Temple's inequality for a quartic single well

(a) A particle on the line has H = −d²/dx² + V with V = x⁴/10 − x³/20 (ħ²/2m = 1). E₀ is its lowest energy. Enclose E₀ from the mean and variance of H in simple states, with a proved bound on the next level.
(b) As in (a), with V = x⁴/10 − x³/5.

Bounds are rounded outwards (lower ones down, upper ones up), ρ is rounded down, and energy variances are rounded up. Gaps and percentages come from the rounded numbers as printed.

(a) Let E₁ be the next level. The harmonic potential V₀ = 4x²/9 − 4x/27 has levels eₙ = (2/3)(2n + 1) − 1/81. Since
  V − V₀ + 17/30 = x⁴/10 − x³/20 − 4x²/9 + 4x/27 + 17/30 = (1/10)(x² − x/4 − 7/3)² + (23/1440)(x + 68/69)² + 25/3726 ≥ 0
min–max gives E₁ ≥ 161/81 − 17/30 = 1151/810.

If E₁ ≥ ρ, then (H − E₀)(H − ρ) ≥ 0, so a state of mean energy η < ρ and variance σ² gives Temple's bounds η − σ²/(ρ − η) ≤ E₀ ≤ η. Take ρ = 7/5.

For ψ = φ = e^(−3x²/8), (H − 1)ψ = (x⁴/10 − x³/20 − 9x²/16 − 1/4)φ. Averaging over the normalized φ², x is Gaussian with mean 0 and variance 2/3, so ⟨x²⟩ = 2/3, ⟨x³⟩ = 0, ⟨x⁴⟩ = 4/3, ⟨x⁵⟩ = 0, ⟨x⁶⟩ = 40/9, ⟨x⁷⟩ = 0 and ⟨x⁸⟩ = 560/27. Then
  (ψ, (H − 1)ψ) = ⟨x⁴/10 − x³/20 − 9x²/16 − 1/4⟩ = 2/15 − 3/8 − 1/4 = −59/120
  ‖(H − 1)ψ‖² = ⟨x⁸/100 − x⁷/100 − 11x⁶/100 + 9x⁵/160 + 341x⁴/1280 + x³/40 + 9x²/32 + 1/16⟩ = 28/135 − 22/45 + 341/960 + 3/16 + 1/16 = 2797/8640
so η = 1 − 59/120 = 61/120 and σ² = 2797/8640 − (59/120)² < 0.082. Thus E₀ ≥ 61/120 − 0.082/(7/5 − 61/120) = 26731/64200 > 0.416.

So 0.416 ≤ E₀ ≤ 0.509, a gap of 19% of the zero-point energy (0.485). Numerically (uncertified) E₀ ≈ 0.4848. On the same scale the lower bound misses it by 14%, and the upper by 5.0%. With the numerical E₁ ≈ 1.745 for ρ, this state would give about 0.4420 (uncertified).

(b) The harmonic potential V₀ = 9x²/25 − 54x/125 has levels eₙ = (3/5)(2n + 1) − 81/625. Since
  V − V₀ + 3/5 = x⁴/10 − x³/5 − 9x²/25 + 54x/125 + 3/5 = (1/10)(x² − x − 7/3)² + (1/150)(x − 13/5)² + 59/5625 ≥ 0
min–max gives E₁ ≥ 1044/625 − 3/5 = 669/625.

Take ρ = 17/16.

For ψ = φ = e^(−(x − 1/2)²/3), Hψ = (x⁴/10 − x³/5 − 4x²/9 + 4x/9 + 5/9)φ. Averaging over the normalized φ², x is Gaussian with mean 1/2 and variance 3/4, so ⟨x⟩ = 1/2, ⟨x²⟩ = 1, ⟨x³⟩ = 5/4, ⟨x⁴⟩ = 23/8, ⟨x⁵⟩ = 83/16, ⟨x⁶⟩ = 107/8, ⟨x⁷⟩ = 961/32 and ⟨x⁸⟩ = 5455/64. Then
  (ψ, Hψ) = ⟨x⁴/10 − x³/5 − 4x²/9 + 4x/9 + 5/9⟩ = 23/80 − 1/4 − 4/9 + 2/9 + 5/9 = 89/240
  ‖Hψ‖² = ⟨x⁸/100 − x⁷/25 − 11x⁶/225 + 4x⁵/15 + 53x⁴/405 − 50x³/81 − 8x²/27 + 40x/81 + 25/81⟩ = 1091/1280 − 961/800 − 1177/1800 + 83/60 + 1219/3240 − 125/162 − 8/27 + 20/81 + 25/81 = 4693/19200
so η = 89/240 and σ² = 4693/19200 − (89/240)² < 0.107. Thus E₀ ≥ 89/240 − 0.107/(17/16 − 89/240) = 21527/99600 > 0.216.

So 0.216 ≤ E₀ ≤ 0.371, a gap of 31% of the zero-point energy (0.508). Numerically (uncertified) E₀ ≈ 0.3395. On the same scale the lower bound misses it by 24%, and the upper by 6.2%. With the numerical E₁ ≈ 1.440 for ρ, this state would give about 0.2708 (uncertified).